Onsager's lower bound for Xe¹²⁺

Xe¹²⁺ (molybdenum-like xenon) has 42 electrons and a fixed nucleus, with H = Σᵢ(−½∇ᵢ² − 54/rᵢ) + W (continuum, nonrelativistic, atomic units), where W sums 1/rᵢⱼ over 861 pairs. Bound its lowest energy E by replacing W with a one-electron potential.

Bounds are rounded outwards (lower ones down, upper ones up). Gaps and percentages come from the printed numbers.

The Hartree–Fock determinant [Kr] 4d⁶ ⁵D gives E ≤ −7185. Its repulsion, 2317, is a spherical Hartree energy of 2489 less X = 172 for exchange and self-interaction. Dropping W leaves hydrogenic shells with 2, 8, 18 and 14 electrons, so E ≥ −54²(2/2 + 8/8 + 18/18 + 14/32) ≥ −10024.

Smear each electron into a unit cloud ∝ exp(−|x − xᵢ|²/s²). By Newton's theorem two clouds repel by at most 1/rᵢⱼ, and the 42 clouds minus any screening charge σ have positive Coulomb energy, a square that we drop. If σ is a sum of Gaussians with charges q and radii a,

W ≥ Σᵢu(rᵢ) − D,  u(r) = Σq erf(r/√(a² + s²))/r − 1/(√(2π)s),  D = ΣΣqq′/√(π(a² + a′²)).

The electrons are now independent, so E is at least the sum of the 42 lowest levels of −½∇² − 54/r + u, less D. One Gaussian, with q = 34.6, a = 0.22 and s = 0.072, makes u = 34.6 erf(r/√0.053584)/r − 1/(0.072√(2π)) and D = 34.6²/(0.22√(2π)) ≤ 2170.90. Sturm counts bound the levels from below, per electron: 1s² −1295.95, 2s² −215.18, 2p⁶ −211.48, 3s² −53.04, 3p⁶ −48.83, 3d¹⁰ −39.00, 4s² −25.78, 4p⁶ −24.22, 4d⁶ −21.11, so E ≥ −5403.74 − 2170.90 ≥ −7575.

Mean radii run from 0.028 to 0.79, so let each electron take, at each r, the allowed s that makes u largest. Each row refits the parameters (the first four rows start from the later ones), and its gap is measured from −7185.

Gaussians in σ | total charge | allowed widths | E ≥ | gap | gap/X | seconds
1 | 34.6 | 0.072 | −7575 | 390 | 2.27 | 0.7
4 | 41.94 | 0.062 | −7485 | 300 | 1.74 | 0.5
4 | 42 | 0.037, 0.11 | −7396 | 211 | 1.23 | 0.6
4 | 42.05 | 0.033, 0.077, 0.2 | −7371 | 186 | 1.08 | 0.9
1 | 33.4 | all | −7491 | 306 | 1.78 | 0.5
2 | 39.3 | all | −7364 | 179 | 1.04 | 0.6
3 | 41.6 | all | −7348 | 163 | 0.948 | 2
4 | 41.9 | all | −7346 | 161 | 0.936 | 2

Of the first row's gap, more Gaussians alone remove 23%, free widths alone 22%, and both 59%.

With the single width 0.062, (q, a) = (0.94, 0.064), (6.4, 0.09), (17.1, 0.22), (17.5, 0.62) gives D ≤ 2319.31 and, per electron, the lower bounds 1s² −1273.19, 2s² −206.19, 2p⁶ −199.39, 3s² −51.61, 3p⁶ −47.40, 3d¹⁰ −37.93, 4s² −20.03, 4p⁶ −18.45, 4d⁶ −15.39, so E ≥ −5165.12 − 2319.31 ≥ −7485.

The last row's (q, a) = (1.8, 0.028), (6, 0.081), (16.7, 0.22), (17.4, 0.62) gives D ≤ 2445.18 (the unrounded sum of self-energies near 46.2, 177, 506, 195 and cross terms near 142, 153, 56.9, 482, 188, 498). At a few radii, with one term for each Gaussian and the smeared electron's self-energy last, adding the terms as rounded:

r | best s | u(r) | screened charge 54 − ru
0.02 | 0.020 | 53 + 80 + 85 + 32 − 20 = 230 | 49.4
0.05 | 0.029 | 33.1 + 70.7 + 83.5 + 31.6 − 13.8 = 205.1 | 43.7
0.1 | 0.045 | 17.9 + 52.4 + 78.7 + 31.3 − 8.9 = 171.4 | 36.9
0.2 | 0.074 | 9.0 + 29.7 + 64.9 + 30.4 − 5.4 = 128.6 | 28.3
0.5 | 0.17 | 3.60 + 12.00 + 33.03 + 25.36 − 2.35 = 71.64 | 18.2
1 | 0.36 | 1.80 + 6.00 + 16.69 + 16.56 − 1.11 = 39.94 | 14.1
2 | 0.85 | 0.90 + 3.00 + 8.34 + 8.64 − 0.47 = 20.41 | 13.2

Its lowest levels, beside those of the bare nucleus:

subshell | electrons | −54²/2n² | level ≥ | running sum
1s | 2 | −1458 | −1235.40 | −2470.80
2s | 2 | −365 | −198.05 | −2866.90
2p | 6 | −365 | −188.00 | −3994.90
3s | 2 | −162 | −48.69 | −4092.28
3p | 6 | −162 | −44.27 | −4357.90
3d | 10 | −162 | −35.83 | −4716.20
4s | 2 | −91.1 | −15.90 | −4748.00
4p | 6 | −91.1 | −14.22 | −4833.32
4d | 6 | −91.1 | −11.21 | −4900.58

So E ≥ −4900.58 − 2445.18 ≥ −7346, and the gap of 161 is 2.2% of the upper bound's size and 6.9% of the repulsion. Deleting each Gaussian in turn, without refitting, costs 45, 224, 626 and 210.

Evaluating each step in the determinant splits the gap (uncertified):

source | first row | last row
smearing | 174 | 70
square: clouds about their spherical mean | 124 | 89
square: that mean minus σ | 79 | 1
the rest: orbital relaxation, mesh and rounding | 13 | 1

The hole energy, u minus the potential of σ, stands in for exchange. Per electron:

orbital | ⟨r⟩ | s there | exchange | hole energy | ratio
1s | 0.028 | 0.022 | −18.7 | −28.4 | 1.5
2s | 0.12 | 0.051 | −7.38 | −12.9 | 1.7
2p | 0.10 | 0.045 | −7.29 | −14.4 | 2.0
3s | 0.32 | 0.11 | −3.48 | −6.27 | 1.8
3p | 0.31 | 0.11 | −3.33 | −6.53 | 2.0
3d | 0.28 | 0.097 | −3.09 | −6.78 | 2.2
4s | 0.72 | 0.25 | −1.49 | −2.86 | 1.9
4p | 0.74 | 0.26 | −1.33 | −2.81 | 2.1
4d | 0.79 | 0.27 | −1.16 | −2.62 | 2.3

Summed over the determinant's electrons, hole energies overshoot exchange by 19, 54, 62 and 20 in shells n = 1, 2, 3 and 4. The gap is 15 times the 4d orbital's binding energy, 10.6, far too coarse for ionization energies.